Certifying the spin gap of 9,10-anthraquinodimethane in the Hubbard model

The molecule is C₁₆H₁₂, with the SMILES C=C1C2=CC=CC=C2C(=C)C2=CC=CC=C12. Its 16 carbons, numbered in that order, have one π orbital each, and the 18 bonds are 1–2–…–10, 11–12–13–14–15–16, 2–16, 3–8, 9–11 and 11–16. The Hamiltonian is H = −Σ tᵢⱼhᵢⱼ + U Σ nᵢ↑nᵢ↓, where hᵢⱼ = Σσ (c†ᵢσ cⱼσ + h.c.) hops along a bond. The hopping tᵢⱼ is 1.1 on 1–2 and 9–10, 0.9 on 2–3, 2–16, 8–9 and 9–11, and 1 on the other bonds, with U = 2.

For 16 π electrons in this finite lattice model, E(M) is the lowest energy with Sᶻ = M, that is, with total spin at least M. Is the ground state a singlet, and by what margin?

Bounds are rounded outwards (lower ones down, upper ones up). Gaps and percentages come from the rounded numbers.

The Hückel levels are ±2.423, ±2, ±1.629, ±1.494, ±1 (twice), ±0.801 and ±0.513, so 16 free electrons close a shell below a gap of 1.026. Atoms 1, 3, 5, 7, 9, 12, 14 and 16 form one sublattice, against eight in the other, so Lieb's theorem gives S = 0, but not the size of the gap.

Free electrons have −21.72 at M = 0 and −20.69 at M = 1. With the interaction, matrix-product states of bond dimension 200 give E(0) ≤ −14.833 and E(1) ≤ −14.057.

The trial states suggest Δ = E(1) − E(0) ≈ 0.776, but a positive lower bound on Δ needs a lower bound on E(1) above −14.833. We minimize ⟨H⟩ over moments for which ⟨A†B⟩ is a positive semidefinite matrix, and verify the dual solution in interval arithmetic. The sector enters as ⟨A†Z⟩ = 0 for Z = Σnᵢ − 16 and, for M = 1, the total Sᶻ − 1. Moments are averaged over particle–hole conjugation and the four permutations of the atoms that preserve H. Rung 0 draws A and B from 1, cᵢσ, nᵢ, nᵢ↑nᵢ↓, cᵢ↑cᵢ↓ and the spins Sᵢ, and each later rung adds a family, all together with adjoints, spin-rotated images and i ↔ j.

rung | added | moments | seconds | E(0) ≥ | E(1) ≥ | Δ ≥ | Δ ≤
0 | – | 174 and 295 | 0.2 | −21.719 | −20.693 | −5.860 | 7.662
1 | nᵢ↓cᵢ↑ on the 16 atoms | 224 and 395 | 0.3 | −15.422 | −14.923 | −0.090 | 1.365
2 | Sᶻᵢcⱼ↑ + S⁻ᵢcⱼ↓ on the 18 bonds | 431 and 824 | 1.2 | −15.090 | −14.472 | 0.361 | 1.033
3 | Sᶻᵢcₖ↑ + S⁻ᵢcₖ↓ on the 26 pairs i, k two bonds apart | 987 and 1964 | 9.9 | −14.999 | −14.390 | 0.443 | 0.942
4 | nᵢcⱼ↑ on the 18 bonds | 1492 and 3020 | 39 | −14.984 | −14.344 | 0.489 | 0.927
5 | c†ᵢσ cⱼσ′ and cᵢσ cⱼσ′ on the 18 bonds | 1784 and 3615 | 53 | −14.979 | −14.335 | 0.498 | 0.922

Rung 2 is the first to prove Δ > 0, and the last bracket is 55% as wide as the expected gap. So the ground state is a singlet, and these bounds put every other spin at least 0.498 higher. The differences of each rung's two lower bounds, 0.499, 0.618, 0.609, 0.640 and 0.644 from rung 1 on, are only estimates. At rung 3, a rotation-invariant mixture with only ⟨S²⟩ ≥ 2 has 987 moments and gives E(1) ≥ −14.996, a loss of 0.606.

Some uncertified moments at rung 5, beside the symmetry-averaged trial states', are:

moment | M = 0, optimum | M = 0, trial | M = 1, optimum | M = 1, trial
⟨Sᶻ₁⟩ | 0.000 | 0.000 | 0.244 | 0.295
⟨Sᶻ₂⟩ | 0.000 | 0.000 | 0.027 | 0.029
⟨Sᶻ₃⟩ | 0.000 | 0.000 | 0.052 | 0.054
⟨Sᶻ₄⟩ | 0.000 | 0.000 | 0.024 | 0.004
⟨Sᶻ₅⟩ | 0.000 | 0.000 | 0.039 | 0.031
⟨h₁₂⟩ | 1.577 | 1.616 | 1.186 | 1.106
⟨h₂₃⟩ | 0.687 | 0.655 | 0.878 | 0.908
⟨h₃₄⟩ | 1.192 | 1.202 | 1.102 | 1.090
⟨h₃₈⟩ | 1.125 | 1.145 | 0.963 | 0.965
⟨h₄₅⟩ | 1.268 | 1.275 | 1.279 | 1.342
⟨h₅₆⟩ | 1.229 | 1.241 | 1.135 | 1.113

For other values of U the first rungs give these lower bounds on Δ.

U | E(0) ≤ | E(1) ≤ | difference | rung 1 | rung 2 | rung 3
1 | −17.993 | −17.096 | 0.897 | 0.552 | 0.725 | 0.763
4 | −10.180 | −9.638 | 0.542 | −1.058 | −0.292 | −0.055
8 | −5.740 | −5.478 | 0.262 | −1.403 | −0.617 | −0.243
16 | −2.978 | −2.850 | 0.128 | −0.946 | −0.425 | −0.126